The magnetization curve of the spin-½ XX chain of linked triangles

Each cell n ∈ ℤ has spins aₙ, bₙ and cₙ of length ½ (ħ = 1), and

H = H₀ − h Sᶻ_total, with H₀ = Σₙ [aˣₙbˣₙ + aʸₙbʸₙ + bˣₙcˣₙ + bʸₙcʸₙ + aˣₙcˣₙ + aʸₙcʸₙ + 1.5 (cˣₙaˣₙ₊₁ + cʸₙaʸₙ₊₁)].

Bound M, the ground state's Sᶻ per cell, for h ≥ 0.

Bounds on energies, M and h are rounded outwards (lower ones down, upper ones up). Widths come from the printed bounds.

Let e(h) be the ground-state energy per cell. At h = 0.6, the translates of

K = aˣ₂bˣ₂ + aʸ₂bʸ₂ + bˣ₂cˣ₂ + bʸ₂cʸ₂ + aˣ₂cˣ₂ + aʸ₂cʸ₂ + 0.75 (cˣ₁aˣ₂ + cʸ₁aʸ₂) + 0.75 (cˣ₂aˣ₃ + cʸ₂aʸ₃) − 0.4 aᶻ₂ − 0.2 aᶻ₃ − 0.6 bᶻ₂ − 0.2 cᶻ₁ − 0.4 cᶻ₂

add up to H. The lowest sectors of K begin at −0.906 for total Sᶻ = −½ (10 states), −1.3132 for ½ (10), −1.254 for 3/2 (5) and −0.9 for 5/2 (1). So e(0.6) ≥ −1.314.

Below, L ≤ e comes in the same way from clusters of up to ten spins, with the best added operator that cancels between translates. These are separate certificates, which are not printed, and L(0.6) = −1.27783 improves on the bound from K. A matrix-product state with ⟨H₀⟩ ≤ ε and magnetization m (both rounded safely) gives e ≤ U = ε − hm, rounded up. Reversing all spins shows that M ≥ 0 for h > 0. A ground state at h is a trial state at h′, so (h′ − h)M ≤ U(h) − L(h′), and the best h′ on each side gives the last column. A cluster certificate proves M = 1.5 for h > 1.251.

h | ε | m | U | L | proved M
0 | −1.037 | 0 | −1.037 | −1.0435 | within ±0.13
0.1 | −1.0288 | 0.1524 | −1.044 | −1.0497 | 0.005 to 0.34
0.2 | −0.97732 | 0.5 | −1.07732 | −1.07786 | 0.27 to 0.51
0.3 | −0.97732 | 0.5 | −1.12732 | −1.12781 | 0.4946 to 0.5017
0.4 | −0.97732 | 0.5 | −1.17732 | −1.17781 | 0.4973 to 0.5026
0.5 | −0.97732 | 0.5 | −1.22732 | −1.22781 | 0.4982 to 0.5051
0.6 | −0.97732 | 0.5 | −1.27732 | −1.27783 | 0.498 to 0.553
0.7 | −0.8935 | 0.6219 | −1.3288 | −1.3326 | 0.50 to 0.82
0.8 | −0.7694 | 0.7889 | −1.4005 | −1.4104 | 0.67 to 0.96
0.9 | −0.6741 | 0.9012 | −1.4851 | −1.496 | 0.76 to 1.05
1 | −0.5725 | 1.0081 | −1.5806 | −1.5907 | 0.85 to 1.15
1.1 | −0.4488 | 1.1257 | −1.687 | −1.6947 | 0.96 to 1.28
1.2 | −0.2641 | 1.2858 | −1.807 | −1.8143 | 1.12 to 1.43
1.3 | 0 | 1.5 | −1.95 | −1.95 | 1.5

The trial energy −0.97732 − 0.5h exceeds L(0.2) by at most 0.00054 and L(0.6) by at most 0.00051, so 0.5 − 0.00054/(h − 0.2) ≤ M ≤ 0.5 + 0.00051/(0.6 − h) in between. For 0.3 ≤ h ≤ 0.5, this keeps M within 0.494 to 0.506, where 1/2 is 1/3 of saturation. The trial state at h = 0.2 has, averaged over n, ⟨aᶻₙ⟩ = 0.055, ⟨bᶻₙ⟩ = 0.391, ⟨cᶻₙ⟩ = 0.055, ⟨aˣₙbˣₙ + aʸₙbʸₙ⟩ = −0.132, ⟨bˣₙcˣₙ + bʸₙcʸₙ⟩ = −0.132, ⟨aˣₙcˣₙ + aʸₙcʸₙ⟩ = −0.072 and ⟨cˣₙaˣₙ₊₁ + cʸₙaʸₙ₊₁⟩ = −0.428.

At h = 0.4, the rows 0.2 and 0.6 give (−1.07786 + 1.17732)/0.2 ≤ M ≤ (−1.17732 + 1.27783)/0.2. That interval depends on the cluster (a run of sites in the order a₁, b₁, c₁, a₂, …) as follows. The row c₁…a₃ beats the −1.314 of K on the same cluster, because K has only simple weights and no other added operator.

best of up to three clusters of each length, by the sum of both L | L(0.2) | L(0.6) | M(0.4) | width, as a part of saturation | time
a₁…a₂ | −1.255 | −1.35 | 0 to 0.87 | 58% | 0.05 s
c₁…a₃ | −1.141 | −1.313 | 0.18 to 0.68 | 33% | 0.06 s
b₁…a₃ | −1.102 | −1.2868 | 0.37 to 0.55 | 12% | 0.1 s
a₁…a₃ | −1.0844 | −1.284 | 0.464 to 0.534 | 4.7% | 0.2 s
a₁…b₃ | −1.0817 | −1.2809 | 0.478 to 0.518 | 2.7% | 0.4 s
b₁…a₄ | −1.0788 | −1.2786 | 0.492 to 0.507 | 1.0% | 2 s
first table (up to 10 spins) | −1.07786 | −1.27783 | 0.4973 to 0.5026 | 0.35% | 14 s

The rounded table can't prove an exactly flat plateau, but it limits how wide one can be. A state of magnetization M has ⟨H₀⟩ ≥ L + hM for every row of the first table. To be a ground state it must lie at or below every trial energy, which is possible only between the fields listed here for chosen values of M.

M | ⟨H₀⟩ ≥ | lowest h | highest h
0 | −1.0435 | 0 | (−1.0288 + 1.0435)/0.1524 ≤ 0.10
1/2 | −0.97781 | (−0.97781 + 1.0288)/(0.5 − 0.1524) ≥ 0.14 | (−0.8935 + 0.97781)/(0.6219 − 0.5) ≤ 0.70
1 | −0.5907 | (−0.5907 + 0.7694)/(1 − 0.7889) ≥ 0.84 | (−0.4488 + 0.5907)/(1.1257 − 1) ≤ 1.13